A trapped atom with Weyl spin–orbit coupling

A spin-½ particle in three continuum dimensions has H = ½p² + ½r² + 0.25σ·p + 0.1σ·L, with Pauli matrices σ and ħ = m = 1. Enclose E, the second level of total angular momentum J = 1/2.

Bounds, including intermediate ones, are rounded outwards (lower ones down, upper ones up). Relative gaps and percentages come from the printed numbers.

The oscillator states (n, ℓ) in this sector have ℓ = 0 or 1, and energy 2n + ℓ + 3/2. On them σ·L = 0 and −2. The term in σ·p joins (n, 0) to (n, 1), with the squared element 0.0625(n + 3/2), and (n, 1) to (n + 1, 0), with 0.0625(n + 1). The sector is a chain with energies aᵢ and bonds bᵢ from i to i + 1:
i | n, ℓ | aᵢ | bᵢ²
0 | 0, 0 | 1.5 | 0.09375
1 | 0, 1 | 2.3 | 0.0625
2 | 1, 0 | 3.5 | 5/32
3 | 1, 1 | 4.3 | 0.125
4 | 2, 0 | 5.5 | 7/32
5 | 2, 1 | 6.3 | 0.1875
6 | 3, 0 | 7.5 | 9/32
7 | 3, 1 | 8.3 | 0.25

Cutting the chain gives upper bounds. For lower bounds, Cauchy–Schwarz trades each bond b of the tail for shifts −w and −b²/w of its two sites. If the tail then stays above ε, there are at most as many levels below ε as negative pivots dᵢ = aᵢ − ε − bᵢ²/dᵢ₊₁.

Keep 3 sites, with w alternating between 0.082 and 0.041 from b₂ on. Site 3 becomes 4.3 − 0.041 − (5/32)/0.082 ≥ 2.3535, and site 4 becomes 5.5 − 0.082 − 0.125/0.041 ≥ 2.3692. Every two sites these rise by 1.2 and 0.48. At ε = 2.3514:
  d₂ = 1.1486 − 0.082 ≈ 1.0666
  d₁ = −0.0514 − 0.0625/1.0666 ≈ −0.1099974
  d₀ = −0.8514 + 0.09375/0.1099974 ≈ 0.00089
With one negative pivot, E ≥ 2.3514. The plain cut at ε = 2.3551 has
  d₂ = 1.1449
  d₁ = −0.0551 − 0.0625/1.1449 ≈ −0.10969
  d₀ = −0.8551 + 0.09375/0.10969 ≈ −0.00042
With two negative pivots, E ≤ 2.3551.

Keep 6 sites, with w alternating between 0.037 and 0.048 from b₅ on. Site 6 becomes 7.5 − 0.048 − 0.1875/0.037 ≥ 2.384432432, and site 7 becomes 8.3 − 0.037 − (9/32)/0.048 ≥ 2.403625000. Every two sites these rise by 0.31 and 0.70. At ε = 2.351502561:
  d₅ = 3.948497439 − 0.037 ≈ 3.91149744
  d₄ = 3.148497439 − (7/32)/3.91149744 ≈ 3.09257257
  d₃ = 1.948497439 − 0.125/3.09257257 ≈ 1.908078016
  d₂ = 1.148497439 − (5/32)/1.908078016 ≈ 1.0666087538
  d₁ = −0.051502561 − 0.0625/1.0666087538 ≈ −0.11009949242
  d₀ = −0.851502561 + 0.09375/0.11009949242 ≈ 0.0000000022
With one negative pivot, E ≥ 2.351502561. The plain cut at ε = 2.351502575 has
  d₅ = 3.948497425
  d₄ = 3.148497425 − (7/32)/3.948497 ≈ 3.0930966
  d₃ = 1.948497425 − 0.125/3.0930966 ≈ 1.90808485
  d₂ = 1.148497425 − (5/32)/1.90808485 ≈ 1.0666090331
  d₁ = −0.051502575 − 0.0625/1.0666090331 ≈ −0.11009949108
  d₀ = −0.851502575 + 0.09375/0.11009949108 ≈ −0.0000000015
With two negative pivots, E ≤ 2.351502575.

In exact arithmetic, with gaps relative to the oscillator energy 1:
sites | first w | lower | upper | relative gap | seconds
2 | 0.059 | 2.351 | 2.404 | 0.053 | 0.03
3 | 0.082 | 2.3514 | 2.3551 | 0.0037 | 0.03
4 | 0.041 | 2.351501 | 2.351582 | 8.1e-5 | 0.03
5 | 0.056 | 2.3515025 | 2.3515040 | 1.5e-6 | 0.03
6 | 0.037 | 2.351502561 | 2.351502575 | 1.4e-8 | 0.03

The eigenstate's weights on sites 0 to 5 are about 0.10896, 0.84272, 0.04630, 0.00199, 2.6e-5 and 3.7e-7 (uncertified). Second-order perturbation theory from site 1 gives 2.3 + 0.09375/0.8 − 0.0625/1.2 ≈ 2.3651, which is above the best upper bound by 1.4% of 1.

The lowest level at four values of J:
J | without σ·p | lower | upper
1/2 | 1.5 | 1.39304 | 1.39305
3/2 | 2.6 | 2.39780 | 2.39781
5/2 | 3.7 | 3.38258 | 3.38259
7/2 | 4.8 | 4.34918 | 4.34919
Of these, J = 1/2 is the lowest.